Two qubits, and two modes with longitudinal and transverse coupling

With Pauli matrices X, Y, Z and untruncated oscillators a and b, in units of a's quantum,
H = Z₁ + 2Z₂ + a†a + 1.5b†b + (0.6Z₁ + 0.3Z₂)(a + a†) + 0.3(X₁ + X₂)(b + b†).
Bound the ground energy E from below, by sums of squares and by constraints on the ground state's moments.

Bounds are rounded outwards (lower ones down, upper ones up). Gaps and percentages come from the printed numbers, unless stated otherwise.

H is real and commutes with Z₁Z₂(−1)^(b†b). A Ritz state with up to 10 quanta gives E ≤ −3.84114098, which is S ≈ 0.841 below the uncoupled level at −3.000. Dropping the squares A†A with A = 0.6Z₁ + 0.3Z₂ + a and 1.5A†A with A = 0.2(X₁ + X₂) + b leaves −0.57 + Z₁ + 2Z₂ − 0.12X₁X₂ − 0.36Z₁Z₂, so E ≥ −3.9324, a gap of 0.11 S.

Any other squares A†A may be dropped too, if what remains acts on the qubits alone. Letting A combine a, a†, b, b† and qubit operators of the same symmetry gives −3.8470, closing 94% of that gap. Further terms in A, the best pair first, with the runners-up in brackets:
iY₁b and iY₁b†: −3.8432, 98% closed (in their place, the pair with iY₁a would reach about −3.8432 and that with iY₁Z₂b −3.8432).
Z₁a and Z₁a†: −3.84128, 99.8% closed (in their place, the pair with Z₁Z₂a would reach about −3.84154 and that with X₂b −3.84260).

Pruned and rounded, such a certificate is H = R + Σ Qᵢⱼvᵢ†vⱼ, with Q positive semidefinite and given by its lower triangle:
v = (1, Z₁, Z₂, iY₁X₂, Y₁Y₂, a, Z₁a, Z₁a†, iY₁b, iY₁b†),
Q = [0.968; 0.516, 0.452; −0.081, 0.082, 0.108; 0.074, 0.08, −0.004, 1.075; 0.076, 0.073, −0.004, 1.065, 1.061; −0.227, 0.229, 0.3, 0, 0, 0.841; 0.374, 0.233, 0, 0, 0.003, 0, 0.157; −0.003, −0.006, 0, 0, 0.003, 0, 0, 0.002; 0.105, 0.233, 0, 0.187, 0.114, 0, −0.001, −0.041, 1.476; 0.105, 0.067, 0, 0.113, 0.114, 0, 0.041, 0.001, 0, 0.024].
Expanding reproduces H's terms with oscillators, for example:
Z₁a: 0.374 − 0.003 + 0.229 = 0.6
Z₂a: 0.3
X₁b: 0.233 + 0.067 = 0.3
X₂b: 0.187 + 0.113 = 0.3
a†a: 0.841 + 0.157 + 0.002 = 1
b†b: 1.476 + 0.024 = 1.5
a: −0.227 + 0.233 − 0.006 = 0
iY₁b: 0.105 − 0.105 = 0
iY₂b: 0.114 − 0.114 = 0
iX₁Y₂a: 0.003 − 0.003 = 0
What remains is R = −3.69 − 0.032(Z₁ − Z₂) − 0.16(X₁X₂ + Y₁Y₂) − 0.164Z₁Z₂, whose lowest eigenvalue gives E ≥ −3.854. This short version closes 86% of the first gap.

Allowing every A that is linear in the oscillators is the same as minimizing ⟨H⟩ over moments of degree 2 with all ⟨A†A⟩ ≥ 0, and gives −3.841156. An eigenstate also has ⟨[H, O]⟩ = 0, which that optimum violates. Of the most violated cases, these four gain most, with shares from unrounded bounds:
[H, Y₁Y₂a] = −0.6iX₁Y₂ − 0.3iY₁X₂ − 2iX₁Y₂a − 4iY₁X₂a − Y₁Y₂a − 1.2i(X₁Y₂a² + X₁Y₂a†a) − 0.6i(Y₁X₂a² + Y₁X₂a†a − Y₁Z₂ab − Y₁Z₂b†a − Z₁Y₂ab − Z₁Y₂b†a) has the mean 4.7e-4. Imposed alone, it closes under 1% of what is left.
[H, X₁X₂a] = 0.3iX₁Y₂ + 0.6iY₁X₂ − X₁X₂a + 4iX₁Y₂a + 2iY₁X₂a + 0.6i(X₁Y₂a² + X₁Y₂a†a) + 1.2i(Y₁X₂a² + Y₁X₂a†a) has the mean −4.2e-4. Imposed alone, it closes under 1% of what is left.
[H, iX₁Y₂a] = 0.3X₁X₂ − 0.6Y₁Y₂ + 4X₁X₂a − iX₁Y₂a − 2Y₁Y₂a + 0.6(X₁X₂a² + X₁X₂a†a − X₁Z₂ab − X₁Z₂b†a) − 1.2(Y₁Y₂a² + Y₁Y₂a†a) has the mean 4.5e-4. Imposed alone, it closes under 1% of what is left.
[H, iY₁X₂a] = 0.6X₁X₂ − 0.3Y₁Y₂ + 2X₁X₂a − iY₁X₂a − 4Y₁Y₂a + 1.2(X₁X₂a² + X₁X₂a†a) − 0.6(Y₁Y₂a² + Y₁Y₂a†a + Z₁X₂ab + Z₁X₂b†a) has the mean 4.5e-4. Imposed alone, it closes under 1% of what is left.
A ground state has ⟨O†[H, O]⟩ ≥ 0 as well, since O cannot lower its energy. The cases that limit the fourth moments are
O = a²: ⟨1.2Z₁a†²a + 0.6Z₂a†²a + 2a†²a²⟩ ≤ 0.
O = ab: ⟨0.3(X₁a†b†a + X₂a†b†a + Z₂a†b†b) + 0.6Z₁a†b†b + 2.5a†b†ab⟩ ≤ 0.
O = b²: ⟨0.6(X₁b†²b + X₂b†²b) + 3b†²b²⟩ ≤ 0.

In the table O runs over the products whose commutator fits the degree, and ⟨Oᵢ†[H, Oⱼ]⟩ is a positive matrix.
constraints | moments | lower bound | gap/S | time
degree 2: squares | 65 | −3.841156 | 1.8e-5 | 10 ms
and [H, O] | 65 | −3.841152 | 1.3e-5 | 10 ms
and O†[H, O] | 65 | −3.841152 | 1.3e-5 | 20 ms
degree 4: squares alone | 291 | −3.841156 | 1.8e-5 | 0.1 s
and O†[H, O] for O = a², ab, b² | 291 | −3.84114174 | 9.0e-7 | 0.2 s
and [H, O] | 291 | −3.84114143 | 5.4e-7 | 0.2 s
and O†[H, O] | 291 | −3.84114101* | 3.6e-8 | 0.3 s
*Proved, but the solver was too inaccurate to tell whether these constraints give more.
Squares of degree 4 alone gain nothing, as their quartic terms cannot cancel. The solver's residuals are bounded with the ground state's ‖aᵏψ‖ ≤ 0.9ᵏ and ‖bᵏψ‖ ≤ 0.4ᵏ, which follow from taking those powers for O. Maximizing ⟨H⟩ under the last row's constraints gives E ≤ −3.8411409 with no trial state.

With ⟨H⟩ held below the Ritz bound, the sixth row encloses these moments of the equal mixture of ground states:
moment | first row's optimum (uncertified) | proved
⟨Z₁⟩ | −0.993 | [−0.9933, −0.9932]
⟨Z₂⟩ | −0.995 | [−0.9955, −0.9954]
⟨Z₁a⟩ | −0.890 | [−0.8900, −0.8899]
⟨Z₂a⟩ | −0.891 | [−0.8910, −0.8909]
⟨X₁b⟩ | −0.058 | [−0.0581, −0.0580]
⟨X₂b⟩ | −0.048 | [−0.0485, −0.0484]
⟨a²⟩ | 0.801 | [0.8012, 0.8013]
⟨a†a⟩ | 0.800 | [0.8004, 0.8005]
⟨b†b⟩ | 0.006 | [0.0060, 0.0061]